Sturmian bounds for Li₃H₃¹¹⁺ as a piece of the body-centred cubic lattice

Nuclei 1–6, of charges 3, 3, 3, 1, 1, 1, are fixed at (0,1,0), (0,1,2), (1,0,1), (2,1,0), (2,1,2) and (3,2,1), in units of 1.2/√3. An electron in ℝ³, at distances r₁, …, r₆ from them, has H = −½Δ − 3/r₁ − 3/r₂ − 3/r₃ − 1/r₄ − 1/r₅ − 1/r₆ in atomic units. We enclose its ground energy E.

Bounds are rounded outwards (lower ones down, upper ones up), and the ratios Mv/v up for E's lower bound and down for its upper one. Gaps and percentages of −E come from the printed bounds.

The point group Cs makes the sites within {1,2} and {4,5} equivalent. The table gives the distances Rᵢⱼ, the potential of the other charges Zⱼ, and ⟨H⟩ (rounded up) in each nucleus's own 1s orbital. Distances, overlaps and matrices are shown rounded, but used unrounded.
site | to 1 | to 2 | to 3 | to 4 | to 5 | to 6 | Σ Zⱼ/Rᵢⱼ | 1s energy
1 | 0 | 1.39 | 1.2 | 1.39 | 1.96 | 2.30 | 6.33 | −10.8
3 | 1.2 | 1.2 | 0 | 1.2 | 1.2 | 1.96 | 7.18 | −11.6
4 | 1.39 | 1.96 | 1.2 | 0 | 1.39 | 1.2 | 7.75 | −7.06
6 | 2.30 | 2.30 | 1.96 | 1.2 | 1.2 | 0 | 5.81 | −5.79
Site 3 gives E ≤ −11.6, and merging all 12 units of charge gives E ≥ −72.

In the inner product of −½Δ + k²/2, k/rᵢ = Σₙ Pᵢₙ/n, where Pᵢₙ projects on the n² Sturmians of shell n about site i (hydrogen orbitals, all with exponent k). So H ≥ −k²/2 exactly when K = Σ ZᵢPᵢₙ/n is at most k (Birman–Schwinger). Past shell N, replacing 1/n by 1/(N+1) raises K and gives a lower bound on E, while replacing it by 0 gives an upper bound. As Σₙ Pᵢₙ = 1, either leaves a finite matrix.

For N = 1, K ≤ 6 + ½Σ ZᵢPᵢ₁, and that sum's nonzero eigenvalues are those of Mᵢⱼ = S(Rᵢⱼ)Zⱼ, with the overlap S(R) = (1+kR)e^(−kR). For a positive v, the top one lies between the least and greatest (Mv)ᵢ/vᵢ (Collatz–Wielandt). At k = 7.6, S(1.2) = 0.0011 and the rest are under 0.0005. With v = 1 the greatest ratio is 3.009. So K ≤ 6 + 3.009/2 ≤ 7.6, and E ≥ −28.88.
For the upper bound, K ≥ Σ ZᵢPᵢ₁. At k = 3.4, S(1.2) = 0.086, S(1.39) = 0.051, S(1.96) = 0.0098 and S(2.30) = 0.0036. Here are M, with its columns summed over equivalent sites, and a v:
M | 1,2 | 3 | 4,5 | 6 | v | Mv/v
1 | 3.154 | 0.258 | 0.061 | 0.004 | 1 | 3.411
3 | 0.515 | 3 | 0.172 | 0.010 | 1 | 3.515
4 | 0.183 | 0.258 | 1.051 | 0.086 | 0 | –
6 | 0.021 | 0.029 | 0.172 | 1 | 0 | –
So K reaches 3.411 ≥ 3.4, and E ≤ −5.78.

More shells, with k tuned, give these bounds in interval arithmetic. Only functions invariant under Cs are needed, as the ground state is positive.
N | functions | tail 12/(N+1) | lower | upper | gap/(−E) | time
1 | 4 | 6 | −28.2 | −5.9 | 182% | 20 ms
2 | 18 | 4 | −18.2 | −7.6 | 87% | 20 ms
3 | 48 | 3 | −14.4 | −9.7 | 38% | 20 ms
4 | 100 | 12/5 | −13.2 | −11.0 | 18% | 30 ms
6 | 294 | 12/7 | −12.52 | −11.92 | 4.9% | 70 ms
8 | 648 | 4/3 | −12.40 | −12.15 | 2.0% | 0.4 s
11 | 1584 | 1 | −12.336 | −12.236 | 0.82% | 2.7 s
From N = 6 to 11 the gap falls like N^−3.0. The upper bound passes site 3's −11.6 by N = 6. An uncertified Ritz calculation in 321 Gaussians gives −12.30.

A cut only misprices the weight beyond it. Here, uncertified, are the N = 11 trial state's weights ⟨Pᵢₙ⟩ in percent, the Gaussians' ⟨1/rᵢ⟩ = −∂E/∂Zᵢ, and the same derivative of the N = 2 lower bound.
site | n=1 | 2 | 3 | 4 | 5 | 6 | 7 | 8 | n>8 | ⟨1/rᵢ⟩ | at N=2
1 | 13.3 | 14.2 | 23.4 | 26.4 | 11.7 | 2.9 | 2.5 | 1.4 | 4.2 | 1.24 | 3.05
3 | 46.7 | 23.9 | 14.6 | 7.9 | 2.6 | 1.6 | 0.8 | 0.5 | 1.4 | 2.16 | 3.73
4 | 0.6 | 4.8 | 19.4 | 34.4 | 23.1 | 5.6 | 3.1 | 2.2 | 6.8 | 0.790 | 1.96
6 | <0.1 | 0.1 | 1.1 | 5.7 | 17.9 | 30.0 | 23.3 | 6.4 | 15.5 | 0.501 | 1.96
So ⟨−½Δ⟩ ≈ −12.30 + 6×1.24 + 3×2.16 + 2×0.790 + 0.501 ≈ 3.7. Cutting only some sites from 8 shells to 2 drops the lower bound from −12.40 to −15.06 for {1,2} (22% of −E), −13.17 for {4,5} (6.3%), −13.00 for {6} (4.9%) and −12.87 for {3} (3.8%).

Changing the charge of {4,5}, at N = 8:
charge | E
0.25 | [−11.23, −11.01]
0.5 | [−11.61, −11.38]
0.75 | [−12.00, −11.76]
1 | [−12.40, −12.15]
1.25 | [−12.80, −12.54]
1.5 | [−13.20, −12.95]
E is concave in it, with slope −2⟨1/r₄⟩. So the chords from 1 to 0.25 and 1.5 prove 0.61 ≤ ⟨1/r₄⟩ ≤ 1.05.